Replacing the long-range repulsion in a 12-dot piece of the square lattice by a short-range lower bound

The dots, with one orbital each, lie on a square grid:

 1   2   3
 4   5   6   7
     8   9  10
        11  12

The 16 nearest-neighbour bonds are 1–2–3, 4–5–6–7, 8–9–10, 11–12, 1–4, 2–5, 3–6, 5–8, 6–9, 7–10, 9–11 and 10–12. The Hamiltonian is H = −t Σ hᵢⱼ + U Σ nᵢ↑nᵢ↓ + Σ Vᵢⱼnᵢnⱼ, where hᵢⱼ = Σσ (c†ᵢσ cⱼσ + h.c.) hops along a bond. Here t = 1 and U = 4, so energies are in units of t. The last sum has each pair of dots once. At r spacings apart, Vᵢⱼ is 1/r rounded to 0.01.

E₀ is the lowest energy of this finite extended Hubbard model with three electrons. How much of the repulsion can a short-range model keep, while staying below it as an operator?

Bounds are rounded outwards (lower ones down, upper ones up), and the uniform repulsion W is rounded down. Errors come from the printed numbers.

Up to one-body terms the repulsion is ½Σᵢⱼ Vᵢⱼnᵢnⱼ, with Vᵢᵢ = U. Some of its rows are:
dot 1: 4.00, 1.00, 0.50, 1.00, 0.71, 0.45, 0.32, 0.45, 0.35, 0.28, 0.28, 0.24
dot 2: 1.00, 4.00, 1.00, 0.71, 1.00, 0.71, 0.45, 0.50, 0.45, 0.35, 0.32, 0.28
dot 3: 0.50, 1.00, 4.00, 0.45, 0.71, 1.00, 0.71, 0.45, 0.50, 0.45, 0.33, 0.32
dot 4: 1.00, 0.71, 0.45, 4.00, 1.00, 0.50, 0.33, 0.71, 0.45, 0.32, 0.35, 0.28
dot 5: 0.71, 1.00, 0.71, 1.00, 4.00, 1.00, 0.50, 1.00, 0.71, 0.45, 0.45, 0.35
dot 6: 0.45, 0.71, 1.00, 0.50, 1.00, 4.00, 1.00, 0.71, 1.00, 0.71, 0.50, 0.45

Put xᵢ = nᵢ − ρᵢ, with ρ = (0.24, 0.32, 0.16, 0.21, 0.34, 0.32, 0.16, 0.14, 0.34, 0.32, 0.21, 0.24) rounded from the symmetry-averaged density of H's numerical ground state, so that Σxᵢ = 0; all eigenvalues below are on such neutral vectors. If V − W is positive semidefinite on them, dropping ½x·(V − W)x can only lower the energy. This is Onsager's argument, and it leaves the repulsion W and a one-body potential. The simpler model's ground state, tried in the full H, also gives an upper bound. A uniform on-site W can be as large as V's least eigenvalue, 2.540, whose charge pattern is (0.14, −0.28, 0.22, −0.16, 0.43, −0.49, 0.22, −0.23, 0.43, −0.28, −0.16, 0.14). With W = 2.53, the dropped term's mean in H's numerical ground state is spread over V's eigenvectors as follows.

eigenvalue v | ⟨x²⟩ along it | ½(v − 2.53)⟨x²⟩
2.540 | 0.2836 | 0.001
2.648 | 0.2722 | 0.016
2.848 | 0.2417 | 0.038
2.912 | 0.2193 | 0.042
2.973 | 0.2019 | 0.045
3.054 | 0.2344 | 0.061
3.148 | 0.2553 | 0.079
3.525 | 0.1980 | 0.099
3.921 | 0.1768 | 0.123
4.320 | 0.1605 | 0.144
5.407 | 0.0880 | 0.127

A small semidefinite program then chooses, for each of three ranges, a W that is positive semidefinite on neutral vectors and makes that mean nearly least, and V − W ⪰ 0 is checked exactly after rounding. The table has one entry of each symmetry class where some W isn't 0.

dot or pair | V | W on-site | W up to one bond | W up to two bonds
1 | 4.00 | 2.67 | 3.44 | 3.73
2 | 4.00 | 2.50 | 2.95 | 3.58
3 | 4.00 | 2.85 | 3.14 | 3.31
4 | 4.00 | 2.90 | 3.26 | 3.51
5 | 4.00 | 2.29 | 2.86 | 3.44
6 | 4.00 | 2.33 | 3.03 | 3.28
8 | 4.00 | 3.05 | 2.66 | 3.26
1–2 | 1.00 | 0 | 0.27 | 0.72
1–4 | 1.00 | 0 | 0.42 | 0.69
2–3 | 1.00 | 0 | 0.26 | 0.51
2–5 | 1.00 | 0 | 0.02 | 0.56
3–6 | 1.00 | 0 | 0.29 | 0.38
4–5 | 1.00 | 0 | 0.20 | 0.55
5–6 | 1.00 | 0 | 0.12 | 0.38
5–8 | 1.00 | 0 | 0.13 | 0.46
1–3 | 0.50 | 0 | 0 | 0.14
1–5 | 0.71 | 0 | 0 | 0.36
2–4 | 0.71 | 0 | 0 | 0.34
2–6 | 0.71 | 0 | 0 | 0.17
2–8 | 0.50 | 0 | 0 | 0.06
3–5 | 0.71 | 0 | 0 | 0.18
3–7 | 0.71 | 0 | 0 | 0.17
3–9 | 0.50 | 0 | 0 | −0.03
4–6 | 0.50 | 0 | 0 | −0.03
4–8 | 0.71 | 0 | 0 | 0.18
5–9 | 0.71 | 0 | 0 | 0.18
6–8 | 0.71 | 0 | 0 | 0.08

Each interacting model's energy is certified by Cholesky factorization in every spin sector, in about 0.05 s. The best determinant found gives −5.628, which is 0.191 above the last row's upper bound. Errors are measured from that bound, as shares of this correlation energy.

W | largest eigenvalue of V − W | dropped term's mean in H's state | Σ⟨nᵢ↑nᵢ↓⟩ in the simpler model | E₀ ≥ | E₀ ≤ | lower bound's error
none (Hartree) | 5.41 | 3.724 | 0.17 | −9.723 | −5.562 | 2044%
uniform on-site | 2.88 | 0.775 | 0.09 | −6.620 | −5.790 | 419%
on-site | 2.79 | 0.701 | 0.09 | −6.544 | −5.792 | 380%
up to one bond | 1.80 | 0.275 | 0.08 | −6.105 | −5.808 | 150%
up to two bonds | 0.43 | 0.087 | 0.07 | −5.908 | −5.818 | 47%
all of V | 0.00 | 0.000 | 0.07 | −5.820 | −5.819 | –

Cutting V off in the fluctuations x, while keeping the one-body potential, isn't safe. Taking U alone or U and the bonds' Vᵢⱼ as W leaves least eigenvalues of −1.46 and −1.26 in V − W, and gives energies of about −4.897 and −5.521, both above E₀.